Barta and Temple with polynomials for a quadratic potential in a box

(a) A particle in the interval |x| < 1, with ψ = 0 on the boundary, has H = −d²/dx² + V with V = −2x² (ħ²/2m = 1). E₀ is its lowest energy. Enclose E₀.
(b) As in (a), with V = −4x².
(c) As in (a), with V = −12x².

Bounds are rounded outwards (lower ones down, upper ones up), the second level without V is rounded down, and energy variances are rounded up. Gaps and percentages come from the rounded numbers as printed.

(a) The ground state has no node, so work among even states. By symmetry all formulas are written for x > 0.

If ψ > 0 inside, Barta's inequality gives E₀ ≥ inf U, where U = Hψ/ψ.

For ψ = (1 − x²)(1 − x²/12) = 1 − 13x²/12 + x⁴/12, Hψ = 13/6 − 3x² + 13x⁴/6 − x⁶/6, and
  (1 − x)(1 + x)(12 − x²)(U − 52/25) = 26/25 − 224x²/25 + 598x⁴/25 − 2x⁶ = (6272/325)(x² − 13/56)² + x⁴(1502/325 − 2x²) ≥ 0
so E₀ ≥ 52/25 = 2.08.

For ψ = (1 − x²)(1 − x²/10 − 11x⁴/200) = 1 − 11x²/10 + 9x⁴/200 + 11x⁶/200, Hψ = 11/5 − 127x²/50 + 11x⁴/20 − 9x⁶/100 − 11x⁸/100, and
  (1 − x)(1 + x)(200 − 20x² − 11x⁴)(U − 35/16) = 5/2 − 107x²/4 + 1445x⁴/16 − 673x⁶/16 − 22x⁸ = (x² − 1/6)²[(1 − x²)(3427/48 + 22x²) + 45/16] + (1 − x²)(677/1728 − x²/4) + 3/64 ≥ 0
so E₀ ≥ 35/16 = 2.1875.

Without V the second level of this sector is 9π²/4 > 22. As
  V + 2 = 2 − 2x² = 2(1 − x²) ≥ 0
H's second level is E₁ ≥ 22 − 2 = 20 = ρ. If E₁ ≥ ρ, then (H − E₀)(H − ρ) ≥ 0, so a state of mean energy η < ρ and variance σ² gives Temple's bounds η − σ²/(ρ − η) ≤ E₀ ≤ η.

For ψ = 1 − 6x²/5 + x⁴/5, (H − 2)ψ = 2/5 − 2x² + 2x⁴ − 2x⁶/5. Averaging over the normalized measure, ⟨xⁿ⟩ = 1/(n + 1). Then
  ‖ψ‖² = ⟨1 − 12x²/5 + 46x⁴/25 − 12x⁶/25 + x⁸/25⟩ = 1 − 4/5 + 46/125 − 12/175 + 1/225 = 3968/7875
  (ψ, (H − 2)ψ) = ⟨2/5 − 62x²/25 + 112x⁴/25 − 16x⁶/5 + 22x⁸/25 − 2x¹⁰/25⟩ = 2/5 − 62/75 + 112/125 − 16/35 + 22/225 − 2/275 = 8896/86625
  ‖(H − 2)ψ‖² = ⟨4/25 − 8x²/5 + 28x⁴/5 − 208x⁶/25 + 28x⁸/5 − 8x¹⁰/5 + 4x¹²/25⟩ = 4/25 − 8/15 + 28/25 − 208/175 + 28/45 − 8/55 + 4/325 = 10624/225225
so η = 2 + (8896/86625)/(3968/7875) = 1503/682 and σ² = (10624/225225)/(3968/7875) − (139/682)² < 0.0521. Thus E₀ ≥ 1503/682 − 0.0521/(20 − 1503/682) > 2.20088.

So 2.20088 ≤ E₀ ≤ 2.20382, a gap of 0.12% of the kinetic energy (2.47). Numerically (uncertified) E₀ ≈ 2.201182. On the same scale the lower bounds 2.08000, 2.18750 and 2.20088 miss it by 4.9%, 0.55% and 0.012%, and the upper by 0.11%.

(b) For ψ = (1 − x²)(1 + x²/10) = 1 − 9x²/10 − x⁴/10, Hψ = 9/5 − 14x²/5 + 18x⁴/5 + 2x⁶/5, and
  (1 − x)(1 + x)(10 + x²)(U − 5/3) = 4/3 − 13x² + 113x⁴/3 + 4x⁶ = (x² − 1/6)²(39 + 4x²) + (1/4 − x²/9) ≥ 0
so E₀ ≥ 5/3 > 1.6666.

For ψ = (1 − x²)(1 + x²/25 − 2x⁴/15) = 1 − 24x²/25 − 13x⁴/75 + 2x⁶/15, Hψ = 48/25 − 48x²/25 − 4x⁴/25 + 52x⁶/75 − 8x⁸/15, and
  (75 + 3x² − 10x⁴)(U − 239/125) = 3/5 − 717x²/125 + 178x⁴/25 + 40x⁶ = (x² − 1/6)²(1534/75 + 40x²) + (43/1350 − 11x²/375) ≥ 0
so E₀ ≥ 239/125 = 1.912.

As
  V + 4 = 4 − 4x² = 4(1 − x²) ≥ 0
H's second level is E₁ ≥ 22 − 4 = 18 = ρ.

For ψ = 1 − 6x²/5 + x⁴/5, (H − 2)ψ = 2/5 − 4x² + 22x⁴/5 − 4x⁶/5. Averaging over the normalized measure, ⟨xⁿ⟩ = 1/(n + 1). Then
  ‖ψ‖² = ⟨1 − 12x²/5 + 46x⁴/25 − 12x⁶/25 + x⁸/25⟩ = 1 − 4/5 + 46/125 − 12/175 + 1/225 = 3968/7875
  (ψ, (H − 2)ψ) = ⟨2/5 − 112x²/25 + 232x⁴/25 − 172x⁶/25 + 46x⁸/25 − 4x¹⁰/25⟩ = 2/5 − 112/75 + 232/125 − 172/175 + 46/225 − 4/275 = −2624/86625
  ‖(H − 2)ψ‖² = ⟨4/25 − 16x²/5 + 488x⁴/25 − 896x⁶/25 + 644x⁸/25 − 176x¹⁰/25 + 16x¹²/25⟩ = 4/25 − 16/15 + 488/125 − 128/25 + 644/225 − 16/25 + 16/325 = 2176/14625
so η = 2 + (−2624/86625)/(3968/7875) = 1323/682 and σ² = (2176/14625)/(3968/7875) − (41/682)² < 0.292. Thus E₀ ≥ 1323/682 − 0.292/(18 − 1323/682) > 1.9217.

So 1.9217 ≤ E₀ ≤ 1.9399, a gap of 0.73% of the kinetic energy (2.49). Numerically (uncertified) E₀ ≈ 1.92488. On the same scale the lower bounds 1.6666, 1.9120 and 1.9217 miss it by 10%, 0.52% and 0.13%, and the upper by 0.60%.

(c) For ψ = (1 − x²)(1 + x²) = 1 − x⁴, Hψ = 12x⁶, and
  (1 − x)(1 + x)(1 + x²)U = 12x⁶ ≥ 0
so E₀ ≥ 0.

For ψ = (1 − x²)(1 + 69x²/100 − 9x⁴/20) = 1 − 31x²/100 − 57x⁴/50 + 9x⁶/20, Hψ = 31/50 + 42x²/25 − 489x⁴/50 + 342x⁶/25 − 27x⁸/5, and
  (1 − x)(1 + x)(100 + 69x² − 45x⁴)(U − 31/50) = 9361x²/50 − 22683x⁴/25 + 13401x⁶/10 − 540x⁸ = x²(x² − 9/20)²(5981/10 − 540x²) + 256x²(x² − 1623/3200)² + 10061x²/40000 ≥ 0
so E₀ ≥ 31/50 = 0.62.

As
  V + 12 = 12 − 12x² = 12(1 − x²) ≥ 0
H's second level is E₁ ≥ 22 − 12 = 10 = ρ.

For ψ = 1 − x², (H − 1)ψ = 1 − 11x² + 12x⁴. Averaging over the normalized measure, ⟨xⁿ⟩ = 1/(n + 1). Then
  ‖ψ‖² = ⟨1 − 2x² + x⁴⟩ = 1 − 2/3 + 1/5 = 8/15
  (ψ, (H − 1)ψ) = ⟨1 − 12x² + 23x⁴ − 12x⁶⟩ = 1 − 4 + 23/5 − 12/7 = −4/35
  ‖(H − 1)ψ‖² = ⟨1 − 22x² + 145x⁴ − 264x⁶ + 144x⁸⟩ = 1 − 22/3 + 29 − 264/7 + 16 = 20/21
so η = 1 + (−4/35)/(8/15) = 11/14 and σ² = (20/21)/(8/15) − (3/14)² = 341/196. Thus E₀ ≥ 11/14 − (341/196)/(10 − 11/14) = 77/129 > 0.596.

So 0.620 ≤ E₀ ≤ 0.786, a gap of 6.2% of the kinetic energy (2.68). Numerically (uncertified) E₀ ≈ 0.7058. On the same scale the lower bounds 0.000, 0.620 and 0.596 miss it by 26%, 3.2% and 4.1%, and the upper by 3.0%.